The monomer–dimer gas on a three-dimensional net with coordination 5 and 6

The infinite net has sites A, B and C in each cell (r₁,r₂,r₃). The bonds are A–A(0,0,1), A–B, A–C, A–C(1,0,0), A–C(0,−1,0), B–B(0,0,1), B–C, B–C(1,0,0) and their translates, where a bare letter means cell 0. Dimers cover bonds, no two sharing a site, with activity z = 1. Bound the pressure p = lim (ln Z)/N per site.

Bounds are rounded outwards (lower ones down, upper ones up). Gaps and percentages come from the printed numbers.

By Heilmann–Lieb the matching polynomial's roots are real, with squares x ≤ 4(6 − 1) = 20. So p is the mean of g(x) = ½ ln(1 + x), whose derivatives alternate in sign. By Godsil, ⟨xᵏ⟩ counts closed walks of length 2k on the tree of self-avoiding paths.

From A, the paths of 1, 2, … steps number 6, 26, 108, 446, 1846, and the closed walks of 2, 4, … steps 6, 6² + 2×5 + 4×4 = 62, 6³ + 2×6×26 + 2×5² + 4×4² + 108 = 750, then 9804 and 134312.
From B, the paths of 1, 2, … steps number 5, 21, 90, 382, 1594, and the closed walks of 2, 4, … steps 5, 5² + 5 + 4×4 = 46, 5³ + 2×5×21 + 5² + 4×4² + 90 = 514, then 6348 and 83374.
From C, the paths of 1, 2, … steps number 5, 23, 96, 400, 1660, and the closed walks of 2, 4, … steps 5, 5² + 3×5 + 2×4 = 48, 5³ + 2×5×23 + 3×5² + 2×4² + 96 = 558, then 7116 and 95890.
With two rings of 3 bonds per cell, the mean first departs from that on the tree of all non-reversing paths at k = 3: 1834/3 − 6×2/3 = 1822/3.

For k = 0, 1, …, the moments mₖ = ⟨xᵏ⟩ begin 1, 16/3, 52, 1822/3, 7756, 313576/3, 1460482, 20943772. The means of (20 − x)xᵏ begin 44/3, 164/3, 1298/3, 13172/3, 151784/3, 1890074/3.

A Gauss, Radau or Lobatto rule replaces the spectrum by a few weighted nodes with the same moments up to order K, fixing none, one or both ends of x's range as nodes. The others are the roots of a polynomial that is orthogonal under the weight which vanishes at those ends. The rule integrates a Hermite interpolant of g, whose remainder has one sign, so rules with a node at 0 give lower bounds and the others upper bounds.
K = 1: Lobatto gives (11/15) g(0) + (4/15) g(20), so p ≥ 0.405.
   Gauss gives g(16/3), so p ≤ 0.923.
K = 2: Radau gives (53/117) g(0) + (64/117) g(39/4), so p ≥ 0.649.
   Radau gives (484/537) g(41/11) + (53/537) g(20) ≈ 0.7000 + 0.1502, so p ≤ 0.851.
K = 3: Lobatto gives 0.3880 g(0) + 0.57152 g(649/82) + 0.040498 g(20) ≈ 0 + 0.6252 + 0.0616, so p ≥ 0.686.
   Gauss, from the roots of 106x² − 1485x + 2408, gives 0.6628 g(1.872) + 0.3372 g(12.14) ≈ 0.350 + 0.434, so p ≤ 0.784.
K = 4: Radau, from the roots of 1204x² − 22014x + 77531, gives 0.2932 g(0) + 0.4822 g(4.762) + 0.2246 g(13.52) ≈ 0 + 0.422 + 0.300, so p ≥ 0.722.
   Radau, from the roots of 2518x² − 30558x + 39617, gives 0.59767 g(1.4760) + 0.3849 g(10.66) + 0.01739 g(20) ≈ 0.2709 + 0.4727 + 0.0265, so p ≤ 0.771.
K = 5: Lobatto, from the roots of 39617x² − 649610x + 1959504, gives 0.26457 g(0) + 0.45717 g(3.985) + 0.27066 g(12.41) + 0.0075995 g(20) ≈ 0 + 0.367 + 0.351 + 0.012, so p ≥ 0.730.
   Gauss, from the roots of 22731x³ − 512242x² + 2817444x − 2195078, gives 0.48008 g(0.92980) + 0.36177 g(7.2197) + 0.15815 g(14.385) ≈ 0.158 + 0.381 + 0.216, so p ≤ 0.755.
K = 6: Radau, from the roots of 1097539x³ − 29365038x² + 220729526x − 404265267, gives 0.2163 g(0) + 0.3878 g(2.709) + 0.2794 g(9.093) + 0.1165 g(14.95) ≈ 0 + 0.254 + 0.323 + 0.161, so p ≥ 0.738.
   Radau, from the roots of 5184167x³ − 107137664x² + 524999778x − 348207351, gives 0.4434 g(0.7839) + 0.3568 g(6.316) + 0.1965 g(13.57) + 0.003324 g(20) ≈ 0.1283 + 0.3550 + 0.2632 + 0.0051, so p ≤ 0.752.

Gaps are relative to the last row's midpoint, p ≈ 0.744, and some odd K are skipped.
K | p ≥ | p ≤ | gap/p
6 | 0.738 | 0.752 | 1.9%
7 | 0.7403 | 0.7475 | 0.97%
8 | 0.7426 | 0.7466 | 0.54%
10 | 0.7438 | 0.7451 | 0.17%
12 | 0.74418 | 0.74459 | 0.055%
These rules and 12 exact moments took 4 s. The Mayer series begins 8/3 − 13 + 911/9 − 1939/2 ≈ −878.6, with growing terms. Over a range of z, K = 8 gives:
z | p ≥ | p ≤
1/4 | 0.356728 | 0.356788
1/2 | 0.53098 | 0.53165
1 | 0.7426 | 0.7466
2 | 0.983 | 0.998
4 | 1.244 | 1.281
10 | 1.607 | 1.691

The covered share of the sites is ρ = ⟨zx/(1 + zx)⟩. Its derivatives in x alternate too, and the rules without the top node are Padé approximants. These are the first few.
ρ ≤ 16z/(3 + 16z) ≤ 0.8422
ρ ≥ 64z/(12 + 117z) ≥ 0.4961
ρ ≤ (1696z + 7224z²)/(318 + 4455z + 7224z²) ≤ 0.7436
ρ ≥ (19264z + 164400z²)/(3612 + 66042z + 232593z²) ≥ 0.6076
ρ ≤ (363696z + 4649836z² + 6585234z³)/(68193 + 1536726z + 8452332z² + 6585234z³) ≤ 0.6970
K = 12 gives 0.6641 ≤ ρ ≤ 0.6667. The Bethe approximation, which ignores rings, gives p ≈ 0.7461, and that lies 0.20% of p above the upper bound.